Where Temple's bound loses for ¹A₁, ³B₂ and ¹B₂ in Li₂He⁶⁺ (isosceles triangle with apex angle 150°, R = 1 bohr)

Two electrons move in the continuum around fixed nuclei: Li(1) and Li(2) are each a distance R from He, at an angle of 150°, where R = 1. In atomic units Ĥ = h₁ + h₂ + 1/r₁₂, with h = −∇²/2 − 3/r_Li(1) − 2/r_He − 3/r_Li(2). Energies omit the nuclear repulsion, 2·6/1 + 9/1.9319 ≈ 16.659. The point group is C2v, with Li(1) at (0, 0.97, −0.06), He at (0, 0, 0.19) and Li(2) at (0, −0.97, −0.06). In each of the sectors ¹A₁ (totally symmetric), ³B₂ (transforming like y) and ¹B₂, the levels are E₀ ≤ E₁ ≤ …, with each multiplet counted once. How is a trial function's residual spread over kinetic energy, and what does weighting it gain?

Bounds are rounded outwards (lower ones and ρ down, upper ones up), and gaps and percentages come from the printed numbers. Gaps, w and w·m are rounded up, and shares of ‖r‖² down.

Certified lower bounds on the levels of h include −8.723 (1a₁), −7.981 (1b₂), −6.013 (2a₁) and −4.487 (3a₁). Their sums bound the levels of Ĥ, as the repulsion is positive. Bazley's projection, 1/r₁₂ ≥ (Q r₁₂ Q)⁻¹ with Q spanned by the pairs of 42 orbitals, restores part of it:

sector | some low configurations without repulsion | Bazley's E₀ ≥ | Bazley's E₁ ≥
¹A₁ | (1a₁)² −17.446, (1b₂)² −15.962, 1a₁ 2a₁ −14.736 | −16.428 | −14.833
³B₂ | 1a₁ 1b₂ −16.704, 1b₂ 2a₁ −13.994, 1b₂ 3a₁ −12.468 | −16.049 | −13.205
¹B₂ | 1a₁ 1b₂ −16.704, 1b₂ 2a₁ −13.994, 1b₂ 3a₁ −12.468 | −15.270 | −12.792

For a normalized ψ of K symmetrized correlated Gaussians, λ = ⟨Ĥ⟩ is an upper bound and r = (Ĥ − λ)ψ is the residual. If λ < ρ ≤ E₁, then (Ĥ − E₀)(Ĥ − ρ) ≥ 0, which gives Temple's E₀ ≥ λ − ‖r‖²/(ρ − λ). Even with half its kinetic energy, h is certified to stay above −14.4. So with T the electrons' kinetic energy and any s > 0, Ĥ + c ≥ (T + s)/2 for c = 28.8 + s/2. Dividing the product by Ĥ + c discounts the residual's short wavelengths, and gives the weighted bound E₀ ≥ λ − μ(ρ + c)/(ρ − λ) for a certified μ ≥ 2⟨r|(T + s)⁻¹|r⟩. Both norms are rounded up far enough to cover the rounding of λ.

Both norms come from m(t) = ⟨r|exp(−tT)|r⟩, in which kinetic energies above about 1/t are damped: ‖r‖² = m(0), and μ must be at least 2∫exp(−st)m(t)dt over t > 0. That integrand is convex, so trapezoids overestimate it, and any μ ≥ Σ w·m will do. The weight w is exp(−st) times the lengths of the intervals beside t, with 2/s for the unbounded one. Each sector's first table has m for several bases, and that sum for the largest, all rounded up. Its second compares some smaller bases' gaps with their error, estimated by the height δ of their λ above the best one.

¹A₁ has ρ = −14.833, s = 5 and c = 31.3:

t | m, K = 16 | m, K = 64 | m, K = 256 | w | w·m
0 | 11.2 | 2.19 | 0.320 | 1.00×10⁻⁶ | 3.20×10⁻⁷
1×10⁻⁶ | not computed | not computed | 0.0173 | 5.00×10⁻⁶ | 8.65×10⁻⁸
5×10⁻⁶ | not computed | not computed | 0.00554 | 1.90×10⁻⁵ | 1.06×10⁻⁷
2×10⁻⁵ | not computed | 0.285 | 0.00193 | 9.50×10⁻⁵ | 1.84×10⁻⁷
0.0001 | 4.43 | 0.0835 | 0.000645 | 0.000480 | 3.10×10⁻⁷
0.0005 | 1.98 | 0.0272 | 0.000266 | 0.00190 | 5.06×10⁻⁷
0.002 | 0.759 | 0.00896 | 0.000122 | 0.00941 | 1.15×10⁻⁶
0.01 | 0.184 | 0.00221 | 3.67×10⁻⁵ | 0.0457 | 1.68×10⁻⁶
0.05 | 0.0277 | 0.000316 | 5.37×10⁻⁶ | 0.148 | 7.95×10⁻⁷
0.2 | 0.00372 | 3.76×10⁻⁵ | 4.51×10⁻⁷ | 0.203 | 9.16×10⁻⁸

The sum is at most 5.23×10⁻⁶. With μ = 5.23×10⁻⁶ and λ = −16.3854696 the gap is 5.23×10⁻⁶·16.467/1.5524696 ≤ 0.0000555, against Temple's 0.320/1.5524696 ≤ 0.207. So E₀ ∈ [−16.3855251, −16.3854696].

K | λ | δ | ‖r‖² | μ | Temple gap/δ | weighted gap/δ
4 | −16.130 | 0.255 | 34.0 | 0.502 | 103 | 25
8 | −16.330 | 0.0555 | 20.4 | 0.116 | 246 | 23
16 | −16.373 | 0.0125 | 11.2 | 0.0275 | 582 | 24
32 | −16.3839 | 0.00157 | 5.03 | 0.00404 | 2066 | 27
64 | −16.38532 | 0.000150 | 2.19 | 0.000404 | 9405 | 29

³B₂ has ρ = −13.205, s = 5 and c = 31.3:

t | m, K = 16 | m, K = 64 | m, K = 256 | w | w·m
0 | 9.57 | 1.66 | 0.325 | 1.00×10⁻⁶ | 3.25×10⁻⁷
1×10⁻⁶ | not computed | not computed | 0.0119 | 5.00×10⁻⁶ | 5.95×10⁻⁸
5×10⁻⁶ | not computed | 0.234 | 0.00317 | 1.90×10⁻⁵ | 6.03×10⁻⁸
2×10⁻⁵ | not computed | 0.0788 | 0.00126 | 9.50×10⁻⁵ | 1.20×10⁻⁷
0.0001 | 2.40 | 0.0244 | 0.000474 | 0.000480 | 2.28×10⁻⁷
0.0005 | 0.870 | 0.00837 | 0.000185 | 0.00190 | 3.52×10⁻⁷
0.002 | 0.283 | 0.00281 | 7.83×10⁻⁵ | 0.00941 | 7.37×10⁻⁷
0.01 | 0.0565 | 0.000703 | 2.00×10⁻⁵ | 0.0457 | 9.14×10⁻⁷
0.05 | 0.00919 | 0.000107 | 2.44×10⁻⁶ | 0.148 | 3.62×10⁻⁷
0.2 | 0.00120 | 1.26×10⁻⁵ | 2.35×10⁻⁷ | 0.203 | 4.78×10⁻⁸

The sum is at most 3.21×10⁻⁶. With μ = 3.21×10⁻⁶ and λ = −16.0297856 the gap is 3.21×10⁻⁶·18.095/2.8247856 ≤ 0.0000206, against Temple's 0.325/2.8247856 ≤ 0.116. So E₀ ∈ [−16.0298062, −16.0297856].

K | λ | δ | ‖r‖² | μ | Temple gap/δ | weighted gap/δ
4 | −15.904 | 0.126 | 29.2 | 0.227 | 86 | 12
8 | −16.004 | 0.0258 | 18.9 | 0.0556 | 262 | 14
16 | −16.0254 | 0.00439 | 9.57 | 0.0107 | 773 | 16
32 | −16.02922 | 0.000566 | 4.94 | 0.00144 | 3090 | 16
64 | −16.029738 | 4.76×10⁻⁵ | 1.66 | 0.000125 | 12346 | 17

¹B₂ has ρ = −12.792, s = 5 and c = 31.3:

t | m, K = 16 | m, K = 64 | m, K = 256 | w | w·m
0 | 10.9 | 1.69 | 0.344 | 1.00×10⁻⁶ | 3.44×10⁻⁷
1×10⁻⁶ | not computed | not computed | 0.0168 | 5.00×10⁻⁶ | 8.40×10⁻⁸
5×10⁻⁶ | not computed | not computed | 0.00504 | 1.90×10⁻⁵ | 9.58×10⁻⁸
2×10⁻⁵ | not computed | 0.267 | 0.00210 | 9.50×10⁻⁵ | 2.00×10⁻⁷
0.0001 | 4.04 | 0.0835 | 0.000821 | 0.000480 | 3.95×10⁻⁷
0.0005 | 1.57 | 0.0245 | 0.000307 | 0.00190 | 5.84×10⁻⁷
0.002 | 0.581 | 0.00871 | 0.000117 | 0.00941 | 1.11×10⁻⁶
0.01 | 0.128 | 0.00211 | 2.74×10⁻⁵ | 0.0457 | 1.26×10⁻⁶
0.05 | 0.0210 | 0.000303 | 3.05×10⁻⁶ | 0.148 | 4.52×10⁻⁷
0.2 | 0.00249 | 3.82×10⁻⁵ | 2.45×10⁻⁷ | 0.203 | 4.98×10⁻⁸

The sum is at most 4.58×10⁻⁶. With μ = 4.58×10⁻⁶ and λ = −15.1638538 the gap is 4.58×10⁻⁶·18.508/2.3718538 ≤ 0.0000358, against Temple's 0.344/2.3718538 ≤ 0.146. So E₀ ∈ [−15.1638896, −15.1638538].

K | λ | δ | ‖r‖² | μ | Temple gap/δ | weighted gap/δ
2 | −14.729 | 0.435 | 35.4 | 0.669 | 42 | 15
4 | −15.001 | 0.163 | 27.6 | 0.282 | 77 | 14
8 | −15.120 | 0.0439 | 16.5 | 0.0931 | 161 | 17
32 | −15.1624 | 0.00145 | 6.14 | 0.00346 | 1786 | 19
64 | −15.16371 | 0.000144 | 1.69 | 0.000378 | 4948 | 20

At most 2.72 m(t) of ‖r‖² can lie at kinetic energies T < 1/t, so the rest lies higher. That share is shown for the largest basis, using a lower bound on its ‖r‖². The table also gives the factors by which the error and the two norms fall as K grows, and the enclosure's width relative to the ionization energy (the ion's ground energy, from a separate trial function, less this level's upper bound: −8.717 + 16.385 = 7.668 for ¹A₁, −8.717 + 16.029 = 7.312 for ³B₂, −8.717 + 15.163 = 6.446 for ¹B₂).

sector | share of ‖r‖² | K | δ falls by | μ by | ‖r‖² by | width | seconds for the largest basis
¹A₁ | 1 − 2.72·0.0173/0.319 ≥ 85% at T > 1000000 | 16 → 64 | 83 | 68 | 5.1 | 0.00072% | 64
³B₂ | 1 − 2.72·0.0119/0.323 ≥ 89% at T > 1000000 | 16 → 64 | 92 | 86 | 5.8 | 0.00028% | 63
¹B₂ | 1 − 2.72·0.0168/0.343 ≥ 86% at T > 1000000 | 8 → 64 | 305 | 246 | 9.8 | 0.00056% | 69